Moment hierarchy for the spin-1/2 Heisenberg model on the simple cubic lattice with third-neighbour bonds, J = (1, 0.6)

Spins 1/2 sit on the infinite simple cubic lattice with third-neighbour bonds. Its 3D cell has one site (A), and A(1,0,0) is A shifted by (1,0,0) cells. Each cell's seven bonds form two symmetry classes:
class 1, J₁ = 1: A–A(1,0,0), A–A(0,1,0), A–A(0,0,1) (first neighbours, making a connected net)
class 2, J₂ = 0.6: A–A(1,1,1), A–A(1,1,−1), A–A(1,−1,1), A–A(1,−1,−1) (third neighbours, making separate nets)
H = Σ J Sᵢ·Sⱼ counts each bond once, with ħ = 1. Bound the ground-state energy per site, e.

Bounds and proved ranges are rounded outwards (lower ends down, upper ends up), and a tiny safety margin can shift even round values. Gaps and percentages come from the printed numbers.

Let c₁, c₂ be the means of ⟨S·S⟩ over each class. Then e = 3c₁ + 2.4 c₂. Squares give a first bound. Their four-spin terms cancel by S×S = iS, and an unbonded pair is given its extreme S·S.
Let S be A's spin, and L₁ the sum over A(1,0,0), A(−1,0,0), A(0,1,0), A(0,−1,0), A(0,0,1), A(0,0,−1) and L₂ the sum over A(1,1,1), A(−1,−1,−1), A(1,1,−1), A(−1,−1,1), A(1,−1,1), A(−1,1,−1), A(1,−1,−1), A(−1,1,1). For U = −6.14 S − 0.5 L₁ − 0.29 L₂ + iS×(L₁ + 0.58 L₂) and V = 3.07 + S·(L₁ + 0.58 L₂),
  0 ≤ U†·U + V² = 37.6996 + 22.56 S·L₁ + 13.572 S·L₂ + L₁² + 1.16 L₁·L₂ + 0.3364 L₂².
On average S·L₁ = 6c₁, S·L₂ = 8c₂, L₁² ≤ 12, L₁·L₂ ≤ 12 and L₂² ≤ 20, so 135.36 c₁ + 108.576 c₂ ≥ −70.3476.
Multiplying by 0.02216 gives e ≥ −1.55891 + R, with the remainder R = 0.00043 c₁ − 0.00605 c₂ (rounded away from zero). Since c₁ ≥ −3/4 and c₂ ≤ 1/4, R ≥ −0.00184. So e ≥ −1.5608.

Any state bounds e from above. These repeat a unit along the given cell vectors, perhaps with commuting or disjoint gates on top, so that interval arithmetic can evaluate them on the infinite lattice.
optimized unit | repeated by | e ≤
two unentangled spins | (1,1,0) (1,0,1) (0,1,1) | −1.35 + 10⁻⁶
two spins with 14 commuting gates exp(−iθSᶻSᶻ), one a bond, in local axes | (1,1,0) (1,0,1) (0,1,1) | −1.4571
one 16-site cluster | (2,−2,0) (1,1,2) (1,1,−2) | −1.4020
one 16-site cluster joined by four 4-site gates | (2,−2,0) (1,1,2) (1,1,−2) | −1.4269

The matrix ⟨P†Q⟩ over any list of operators is positive semidefinite in every state. A ground state averaged over symmetries keeps its energy, so entries can be equated under translations and 48 point operations, and many vanish or coincide by spin symmetries and time reversal. Optimizing over the remaining entries, or moments, is a semidefinite program, whose dual certificate is verified in interval arithmetic. The list is centred on A, with 1 included, and reach is the sum of an operator's sites' distances from the centre, in bonds. For example, with A, A(1,0,0), A(1,1,1) as sites 0 to 2, the matrix's real part, summed over components, includes
P \ Q | S₀ | S₁ | S₂ | iS₀×S₁ | iS₀×S₂
S₀ | 3/4 | c₁ | c₂ | −c₁ | −c₂
S₁ | c₁ | 3/4 | ⟨S₁·S₂⟩ | c₁ | 0
S₂ | c₂ | ⟨S₁·S₂⟩ | 3/4 | 0 | c₂
iS₀×S₁ | −c₁ | c₁ | 0 | 3/8 − (1/2)c₁ | (1/2)⟨S₁·S₂⟩
iS₀×S₂ | −c₂ | 0 | c₂ | (1/2)⟨S₁·S₂⟩ | 3/8 − (1/2)c₂

rung | operators added (how many) | moments | e ≥ | relative gap to −1.4571 | uncertified c₁, c₂ | seconds
1 | Sᵢ to reach 1 (15) | 7 | −4.0501 | 178% | −0.750, −0.750 | <0.1
2 | Sᵢ to reach 2 (77) | 28 | −4.0501 | 178% | −0.750, −0.750 | <0.1
3 | Sᵢ·Sⱼ on bonds to reach 1 (14) | 28 | −2.4367 | 67% | −0.451, −0.451 | <0.1
4 | Sᵢ×Sⱼ on bonds to reach 1 (14) | 28 | −1.5869 | 8.9% | −0.303, −0.282 | 0.1
5 | rank-2 SᵢSⱼ on bonds to reach 1 (14) | 28 | −1.5869 | 8.9% | −0.303, −0.282 | 0.1
6 | products of spins two steps apart to reach 2 (459) | 543 | −1.5082 | 3.5% | −0.291, −0.264 | 2
7 | Sᵢ to reach 3 (235); Sᵢ·Sⱼ on bonds to reach 3 (196); rank-2 SᵢSⱼ on bonds to reach 3 (196) | 1931 | −1.4900 | 2.3% | −0.288, −0.261 | 16
Rank 2 is the symmetric traceless part of the tensor product, and pairs two steps apart get all three products. The levels of a 14-arm star require 6c₁ + 8c₂ ≥ −4, but rungs 1, 2, 3, 4 and 5 have −10.500, −10.500, −6.314, −4.074 and −4.074. Rung 6 has −3.858.

Starting from rung 6's −1.5082, each group of operators is either dropped or extended by one shell, and the extensions' gains were used to choose rung 7:
operators | e ≥ if dropped | next reach (how many) | moments | e ≥ if extended
Sᵢ | −1.5082 | 3 (235) | 586 | −1.4900
Sᵢ·Sⱼ on bonds | −1.5082 | 3 (196) | 1040 | −1.5082
Sᵢ×Sⱼ on bonds | −1.5082 | 3 (196) | 1475 | −1.4936
rank-2 SᵢSⱼ on bonds | −1.5082 | 3 (196) | 1888 | −1.5082
products of spins two steps apart | −1.5869 | not run | – | –
Dropping products of spins two steps apart costs most, 0.0787 or 154% of that rung's gap. Of the extensions that were run, that of Sᵢ gains most, 0.0182 or 36% of that rung's gap. Adding Sᵢ·Sⱼ on bonds gained 1.6134 at first, but none of that is lost by dropping them now.

Rung 7 raises the −1.5608 worked out above to −1.4900, with a separate certificate that isn't printed. So −1.4900 ≤ e ≤ −1.4571, which is 0.1071 to 0.1400 below the unentangled state's −1.35. Quantum Monte Carlo on 1000 sites at temperature 1/40 gives an uncertified −1.4716 ± 0.0003, 56% of the way from the lower bound to the upper. Minimizing and maximizing a mean under rung 6 and e ≤ −1.4571 bounds it too.
symmetry-averaged mean | rung 7, uncertified | best trial state | proved range
c₁ | −0.288 | −0.279 | −0.310 to −0.254
c₂ | −0.261 | −0.258 | −0.289 to −0.220
S·S on A–A(1,1,0) (2 steps) | 0.238 | not run | ≥ 0.208
S·S on A–A(2,0,0) (2 steps) | 0.233 | not run | ≥ 0.182
S·S on A–A(2,1,0) (3 steps) | −0.231 | not run | −0.273 to −0.166
S·S on A–A(3,0,0) (3 steps) | −0.233 | not run | −0.370 to −0.031

At other values of J₂, rung 6 and a state with commuting gates, its repeating unit and angles chosen afresh for each row, give these bounds, beside the rung's uncertified means:
J₂ | e ≥ | e ≤ | relative gap | c₁ | c₂ | S·S on A–A(1,1,0)
0 | −0.9346 | −0.8848 | 5.6% | −0.31 | −0.19 | 0.21
0.2 | −1.1066 | −1.0615 | 4.2% | −0.31 | −0.23 | 0.23
0.4 | −1.3013 | −1.2543 | 3.7% | −0.30 | −0.25 | 0.24
0.8 | −1.7226 | −1.6661 | 3.4% | −0.28 | −0.27 | 0.24
1 | −1.9419 | −1.8793 | 3.3% | −0.28 | −0.28 | 0.24
1.4 | −2.3900 | −2.3135 | 3.3% | −0.27 | −0.28 | 0.24